From density inequalities to an energy bound: Ho⁵⁶⁺

Ho⁵⁶⁺ (sodium-like holmium) has 11 electrons and a fixed nucleus, with H = Σᵢ(−½∇ᵢ² − 67/rᵢ) + W (continuum, nonrelativistic, atomic units), where W sums 1/rᵢⱼ over 55 pairs. A state with density ρ has kinetic energy T ≥ K∫ρ^(5/3) with K = 2.235 (Lieb–Thirring, with Frank, Hundertmark, Jex and Nam's constant), and ⟨W⟩ ≥ D(ρ) − C∫ρ^(4/3) with C = 1.68 (Lieb–Oxford), where D is the Hartree energy. Use them to bound Ho⁵⁶⁺'s lowest energy E.

Bounds are rounded outwards (lower ones down, upper ones up). Gaps and percentages come from the printed numbers.

The Hartree–Fock determinant [Ne] 3s ²S gives E ≤ −8600. It has T = 8600 against K∫ρ^(5/3) = 6275, and a repulsion 115 below its Hartree energy against the allowance C∫ρ^(4/3) = 241 (ρ spherically averaged). So Lieb–Thirring gives away 2325, or 27% of T, and Lieb–Oxford 126.

Without W, Lieb–Thirring gives E ≥ −1.471 × 67² × 11^(1/3) ≥ −14686, where the exact shells give −67²(2/2 + 8/8 + 1/18) ≥ −9228. To keep W, use D(ρ) ≥ ∫Vρ − D(σ), which drops D(ρ − σ) ≥ 0. Here σ is a sum of Gaussians of charges q and radii a, with the potential V = Σq erf(r/a)/r. Then E ≥ 11μ − D(σ) + ∫min[Kρ^(5/3) − Cρ^(4/3) − (67/r − V + μ)ρ], minimized over ρ at each point. With (q, a) = (0.1, 0.0017), (0.62, 0.0082), (2.5, 0.025), (7.8, 0.067) and μ = −350, E ≥ −14023. That is still 4795 below the bare shells.

Instead, apply Lieb–Thirring only to a share ε of T, just to tame the concave term, and keep the rest exact. As f(ρ) = εKρ^(5/3) − Cρ^(4/3) ≥ −C²ρ/(4εK), that costs about εT + 11C²/(4εK) = 8600ε + 3.47/ε, which suggests ε ≈ 0.020. The full bound is best at ε = 0.02, which leaves 11 electrons in h = −0.49∇² − 67/r + V − C²/(0.08K), a shift of about 15.8. Then (q, a) = (1.4, 0.014), (7.1, 0.062), (2.5, 0.14) gives D(σ) ≤ 733.4 (the unrounded sum of self-energies near 55.9, 324, 17.8 and cross terms near 176, 28.1, 131) and, per electron, the lower bounds 1s² −2095.4, 2s² −472.2, 2p⁶ −459.3, 3s −208.4, so E ≥ −8099.4 − 733.4 ≥ −8833.

A better line under f is a tangent to its convex envelope g, taken at the local value of σ: f(ρ) ≥ g(σ) + g′(σ)(ρ − σ). For ε = 0.025, g = f above ρ = (C/(2εK))³ = 3398, where the determinant has about 2.8 electrons. Now h = −0.4875∇² − 67/r + V + g′(σ), with (q, a) = (0.18, 0.0069), (1.3, 0.016), (7.4, 0.064), (2.1, 0.15). The tables give its terms at a few radii (adding V's parts as rounded), and then its filled levels beside the unscreened ones.

r | σ | V | g′(σ)
0.01 | 55700 | 17 + 81 + 129 + 16 = 243 | 50.3
0.02 | 16700 | 9 + 60 + 126 + 16 = 211 | 3.59
0.05 | 2860 | 4 + 26 + 108 + 15 = 153 | −12.6
0.1 | 513 | 2 + 13 + 72 + 14 = 101 | −12.6
0.2 | 19.2 | 0.9 + 6.5 + 37.0 + 9.9 = 54.3 | −12.6
0.5 | 0.00167 | 0.4 + 2.6 + 14.8 + 4.2 = 22.0 | −12.6

subshell | electrons | −67²/(1.95n²) | determinant's orbital energy | level ≥
1s | 2 | −2302 | −2082 | −2074.5
2s | 2 | −576 | −464 | −469.1
2p | 6 | −576 | −451 | −458.2
3s | 1 | −256 | −194 | −205.8

With D(σ) ≤ 731.0 (the unrounded sum of self-energies near 1.87, 42.1, 341, 11.7 and cross terms near 15.2, 23.3, 2.84, 165, 20.4, 108) and ∫[σg′(σ) − g(σ)] ≤ 37.2, E ≥ −8042.2 − 731.0 − 37.2 ≥ −8811. Other shares, with σ refitted, give:

ε | constant shift: E ≥ | tangent: E ≥ | gain
0.006 | −9116 | −9116 | none
0.01 | −8919 | −8918 | 1
0.05 | −9002 | −8852 | 150
0.1 | −9464 | −8973 | 491

Evaluating each step in the determinant splits the gap (uncertified):

step | constant, ε = 0.02 | tangent, ε = 0.025
Lieb–Oxford | 126.0 | 126.0
Lieb–Thirring on εT | 46.5 | 58.1
replacing f by a line | 58.1 | 24.4
D(ρ − σ) | 0.2 | 0.1
the rest (orbital relaxation, mesh and rounding) | 2.2 | 2.4

The pointwise, constant and tangent bounds miss the determinant by 63%, 2.7% and 2.5% of its energy. In the last, Lieb–Oxford causes 60% of the gap. The bound −8811 closes 66% of the bare shells' gap. Onsager's smearing, which needs no share of T, gives the best bound, E ≥ −8699. The pointwise, constant and tangent bounds took 0.4, 0.6 and 4 seconds, but the constant one started from the σ of Onsager's bound, which took 2.